Temple's bound with a proved gap for a 12-site piece of the triangular lattice in the Hubbard model

The sites, with one orbital each, lie on a triangular grid:

 1   2   3   4
   5   6   7
 8       9  10
  11  12

The 19 nearest-neighbour bonds are 1–2–3–4, 5–6–7, 9–10, 11–12, 1–5, 2–5, 2–6, 3–6, 3–7, 4–7, 5–8, 6–9, 7–9, 7–10, 8–11 and 9–12. The Hamiltonian is H = −t Σ hᵢⱼ + U Σ nᵢ↑nᵢ↓, where hᵢⱼ = Σσ (c†ᵢσ cⱼσ + h.c.) hops along a bond. Here t = 1 and U = 2, so energies are in units of t.

With six electrons and total spin 0, this finite lattice model has 15,730 multiplets, with energies E₀ ≤ E₁ ≤ …. We bound E₀ from both sides, using only products of the Hamiltonian with vectors.

Bounds are rounded outwards: lower ones (including Temple's ρ) down, and upper ones (the mean energies) up. Differences and percentages come from the printed numbers.

Temple's inequality says that a state with mean energy m and variance σ² gives E₀ ≥ m − σ²/(ρ − m), provided that m < ρ ≤ E₁. It follows from ⟨(H − E₀)(H − ρ)⟩ ≥ 0. A Ritz value for E₁ is an upper bound, so it can't serve as ρ. But the repulsion is positive, so no level Eⱼ falls as U grows, and at U = 0 all are known. The one-electron levels are −3.7555, −2.2403, −1.6702, −0.9129, −0.3433, −0.0339, 0.5877, 1.1513, 1.4134, 1.6126, 1.8916 and 2.2995. Listing their occupations from the lowest up, the free singlets begin:

level | occupations | energy
E₀ | 222 | −15.3320
E₁ | 2211 | −14.5747
E₂ | 22101 | −14.0051
E₃ | 2121 | −14.0046
E₄ | 2202 | −13.8174
E₅ | 221001 | −13.6957

The free E₁ gives ρ = −14.575, but at U = 2 the best trial state has m = −14.043118, which is above it. So start from E₅ ≥ −13.696 and raise U in steps, with the start and the steps planned from the numerical low spectrum up to the final U. Eⱼ ≥ x means that at most j levels lie below x, so finding i of them in a window under x leaves at most j − i below the window, there and at all larger U. Residuals verify each value to 10⁻⁴ (0.2 s in all, without the planning).

U | known | eigenvalues found below that | conclusion
0.1 | E₅ ≥ −13.696 | −13.7343 | E₄ ≥ −13.735
0.3 | E₄ ≥ −13.735 | −13.7436, −13.7733 | E₂ ≥ −13.774
1.05 | E₂ ≥ −13.774 | −13.7838 | E₁ ≥ −13.784

So ρ = −13.784 is valid at U = 2, whereas such a chain from E₂ or E₄ is estimated to end near −14.03 or −13.88. The trial states are Lanczos vectors grown from the free ground singlet, which has Σ⟨nᵢ↑nᵢ↓⟩ = 0.0331 + 0.0886 + 0.0584 + 0.0174 + 0.1094 + 0.0524 + 0.1038 + 0.0502 + 0.0933 + 0.0241 + 0.0893 + 0.0794 = 0.7994, and so m ≈ −15.3320 + 2×0.7994. The tridiagonal matrix begins with −13.73, −5.92, −4.05, −1.70, −0.97 on its diagonal and 1.45, 2.97, 5.44, 5.93 beside it. Lehmann's bound is Temple's for the vector of the same Krylov space that makes it highest. Widths are shares of the 0.310 that m gains in all.

Lanczos steps | m ≥ E₀ | σ² | ρ − m | Temple | width | Lehmann | width
0 | −13.733 | 2.09 | −0.051 | no bound | – | no bound | –
1 | −13.992 | 0.274 | 0.208 | −15.31 | 425% | −15.18 | 383%
2 | −14.022 | 0.101 | 0.238 | −14.45 | 138% | −14.33 | 99%
3 | −14.034 | 0.0429 | 0.250 | −14.21 | 57% | −14.15 | 37%
4 | −14.0387 | 0.0241 | 0.2547 | −14.134 | 31% | −14.088 | 16%
6 | −14.0418 | 0.00522 | 0.2578 | −14.063 | 6.8% | −14.0518 | 3.2%
8 | −14.0427 | 0.00178 | 0.2587 | −14.0496 | 2.2% | −14.0456 | 0.94%
10 | −14.04298 | 0.000535 | 0.25898 | −14.0451 | 0.68% | −14.04382 | 0.27%
12 | −14.043076 | 0.000185 | 0.259076 | −14.04380 | 0.23% | −14.04335 | 0.088%
15 | −14.043115 | 0.0000236 | 0.259115 | −14.043207 | 0.030% | −14.043158 | 0.014%
20 | −14.043118 | 0.00000027 | 0.259118 | −14.043120 | 0.00065% | −14.043120 | 0.00065%

Taking E₀ ≈ −14.043118, after two steps the upper bound is off by 0.021 and Temple's by 0.41. The inequality allows the admixed states to sit at ρ, 0.259 above E₀, while their typical excitation energy σ²/(m − E₀) is 0.101/0.021 ≈ 4.8. The numerical E₁ ≈ −13.234 in place of ρ would narrow Temple's last bracket by a factor of 3.12. Temple's result is −14.043120 ≤ E₀ ≤ −14.043118. This singlet is nondegenerate, with the next at least 0.259118 higher.